A one-dimensional mixture of three Bose gases and one Fermi gas with contact repulsion

Spinless particles fill an infinite line, with ħ = 1, total density 1 and pair potentials λc δ(x − x′). We bound the ground-state energy per particle, E, at λ = 0.02, 0.1, 1 and 2.

Species | Density | Mass | c with A | c with B | c with C | c with D
A (boson) | 0.1 | 1 | 4 | 2 | 0 | 3
B (boson) | 0.2 | 2 | 2 | 4 | 1 | 2
C (boson) | 0.1 | 1 | 0 | 1 | 2 | 1
D (fermion) | 0.6 | 1.25 | 3 | 2 | 1 | –

Bounds on E and e(γ) are rounded outwards (lower ones down, upper ones up). Gaps come from the printed numbers.

A Lieb–Liniger gas of density n, inverse mass μ and coupling g has the energy density μn³e(γ)/2, with γ = g/(μn). Here e rises from γ at weak coupling to π²/3, and is enclosed from its integral equation, at the unrounded γ. The lowest state of any symmetry is bosonic, so this is a lower bound for any set of species that share μ and g. Split H into such pieces, where the μ's of those that hold a species add to at most its 1/mass, and the g's of those that hold a pair to at most its λc. The pieces' energies add to a lower bound. Like fermions never meet, so their coupling counts as ∞.

λ | Piece | n | μ | g | γ | e(γ) ≥ | Energy
0.02 | ABD | 0.9 | 0.0064 | 0.03 | 5.21 | 1.8025 | 0.00420
0.02 | BCD | 0.9 | 0.002 | 0.0097 | 5.39 | 1.8306 | 0.00133
0.02 | AB | 0.3 | 0.14 | 0.0097 | 0.231 | 0.18728 | 0.00035
0.02 | AD | 0.7 | 0.0027 | 0.0297 | 15.7 | 2.5984 | 0.00120
0.02 | BC | 0.3 | 0.15 | 0.0103 | 0.229 | 0.18579 | 0.00038
0.02 | CD | 0.7 | 0.00093 | 0.0103 | 15.8 | 2.6022 | 0.00042
0.02 | A | 0.1 | 0.8509 | 0.0106 | 0.125 | 0.10691 | 0.00005
0.02 | B | 0.2 | 0.2016 | 0.0203 | 0.503 | 0.36810 | 0.00030
0.02 | C | 0.1 | 0.84707 | 0.0097 | 0.115 | 0.098915 | 0.00004
0.02 | D | 0.6 | 0.78797 | ∞ | ∞ | 3.2898 | 0.27996
So E ≥ 0.2882. Unused coupling: AB 0.0003, AD 0.0003, BD 0.0003.
0.1 | ABD | 0.9 | 0.032 | 0.15 | 5.21 | 1.8025 | 0.02102
0.1 | BCD | 0.9 | 0.01 | 0.049 | 5.44 | 1.8390 | 0.00670
0.1 | AB | 0.3 | 0.14 | 0.049 | 1.17 | 0.71814 | 0.00136
0.1 | AD | 0.7 | 0.013 | 0.149 | 16.4 | 2.6212 | 0.00584
0.1 | BC | 0.3 | 0.16 | 0.051 | 1.06 | 0.66936 | 0.00145
0.1 | CD | 0.7 | 0.0046 | 0.051 | 15.8 | 2.6028 | 0.00205
0.1 | A | 0.1 | 0.815 | 0.052 | 0.638 | 0.44776 | 0.00018
0.1 | B | 0.2 | 0.158 | 0.101 | 3.20 | 1.4022 | 0.00089
0.1 | C | 0.1 | 0.8254 | 0.049 | 0.594 | 0.42208 | 0.00017
0.1 | D | 0.6 | 0.7404 | ∞ | ∞ | 3.2898 | 0.26306
So E ≥ 0.3027. Unused coupling: AB 0.001, AD 0.001, BD 0.001.
1 | ABD | 0.9 | 0.27 | 1.4 | 5.76 | 1.885 | 0.1855
1 | BCD | 0.9 | 0.12 | 0.6 | 5.56 | 1.855 | 0.0811
1 | AB | 0.3 | 0.064 | 0.6 | 31.3 | 2.907 | 0.0025
1 | AD | 0.7 | 0.14 | 1.6 | 16.3 | 2.619 | 0.0629
1 | BC | 0.3 | 0.0437 | 0.393 | 30.0 | 2.893 | 0.0017
1 | CD | 0.7 | 0.033 | 0.393 | 17.0 | 2.641 | 0.0149
1 | A | 0.1 | 0.526 | 0.4 | 7.60 | 2.107 | 0.0006
1 | B | 0.2 | 0.0023 | 1.007 | 2190 | 3.283 | 0.00003
1 | C | 0.1 | 0.8033 | 0.614 | 7.64 | 2.111 | 0.0008
1 | D | 0.6 | 0.237 | ∞ | ∞ | 3.289 | 0.0842
So E ≥ 0.434. Unused coupling: BC 0.007, CD 0.007.
2 | ABD | 0.9 | 0.24 | 2 | 9.26 | 2.255 | 0.1973
2 | BCD | 0.9 | 0.257 | 2 | 8.65 | 2.205 | 0.2066
2 | AD | 0.7 | 0.3 | 4 | 19.0 | 2.700 | 0.1389
2 | A | 0.1 | 0.46 | 2 | 43.5 | 3.007 | 0.0007
2 | B | 0.2 | 0.003 | 4 | 6670 | 3.287 | 0.00004
2 | C | 0.1 | 0.743 | 2 | 26.9 | 2.852 | 0.0011
2 | D | 0.6 | 0.003 | ∞ | ∞ | 3.289 | 0.0011
So E ≥ 0.545. Unused coupling: AB 2.

From above, a group of species shares one Lieb–Liniger wavefunction, with μ averaged over its particles and g over its pairs. Groups that overlap are independent, and add the mean field λc n n′ for each two of their species. Separate domains divide the line; n is then the density inside one, and its energy is weighted by its share.

λ | Group | Domain (share) | n | μ | g | γ | e(γ) ≤ | Energy
0.02 | A | 1 (1) | 0.1 | 1 | 0.08 | 0.800 | 0.5372 | 0.00027
0.02 | B | 1 (1) | 0.2 | 0.5 | 0.08 | 0.800 | 0.5372 | 0.00107
0.02 | C | 1 (1) | 0.1 | 1 | 0.04 | 0.400 | 0.3030 | 0.00015
0.02 | D | 1 (1) | 0.6 | 0.8 | ∞ | ∞ | 3.290 | 0.28426
Mean field adds 0.01080, so E ≤ 0.2966.
0.1 | A | 1 (1) | 0.1 | 1 | 0.4 | 4.00 | 1.585 | 0.00079
0.1 | B | 1 (1) | 0.2 | 0.5 | 0.4 | 4.00 | 1.585 | 0.00317
0.1 | C | 1 (1) | 0.1 | 1 | 0.2 | 2.00 | 1.051 | 0.00053
0.1 | D | 1 (1) | 0.6 | 0.8 | ∞ | ∞ | 3.290 | 0.28426
Mean field adds 0.05400, so E ≤ 0.3428.
1 | A | 1 (0.12) | 5/6 | 1 | 4 | 4.80 | 1.736 | 0.0603
1 | C | 1 (0.12) | 5/6 | 1 | 2 | 2.40 | 1.182 | 0.0410
1 | B | 2 (0.88) | 5/22 | 0.5 | 4 | 35.2 | 2.947 | 0.0076
1 | D | 2 (0.88) | 15/22 | 0.8 | ∞ | ∞ | 3.290 | 0.3671
Mean field adds 0.2727, so E ≤ 0.749.
2 | A | 1 (0.13) | 10/13 | 1 | 8 | 10.4 | 2.339 | 0.0692
2 | C | 1 (0.13) | 10/13 | 1 | 4 | 5.20 | 1.802 | 0.0533
2 | B | 2 (0.17) | 20/17 | 0.5 | 8 | 13.6 | 2.514 | 0.1740
2 | D | 3 (0.7) | 6/7 | 0.8 | ∞ | ∞ | 3.290 | 0.5801
So E ≤ 0.877.

Method | λ = 0.02 | λ = 0.1 | λ = 1 | λ = 2
E ≥, pieces of one species (0.05 s per λ) | 0.2857 | 0.2887 | 0.293 | 0.293
E ≥, pieces of up to two species (0.1 s) | 0.2875 | 0.2988 | 0.386 | 0.455
E ≥, pieces of up to three species (0.1 s) | 0.2882 | 0.3027 | 0.434 | 0.545
E ≥, pieces of up to four species (0.1 s) | 0.2882 | 0.3027 | 0.434 | 0.545
E ≤, all independent | 0.2966 | 0.3428 | 0.834 | 1.374
E ≤, one group | 1.2831 | 1.2831 | 1.284 | 1.284
E ≤, all apart | 0.4012 | 0.5432 | 0.944 | 1.063
E ≤, best grouping | 0.2966 | 0.3428 | 0.749 | 0.877
best gap/upper bound | 2.8% | 12% | 42% | 38%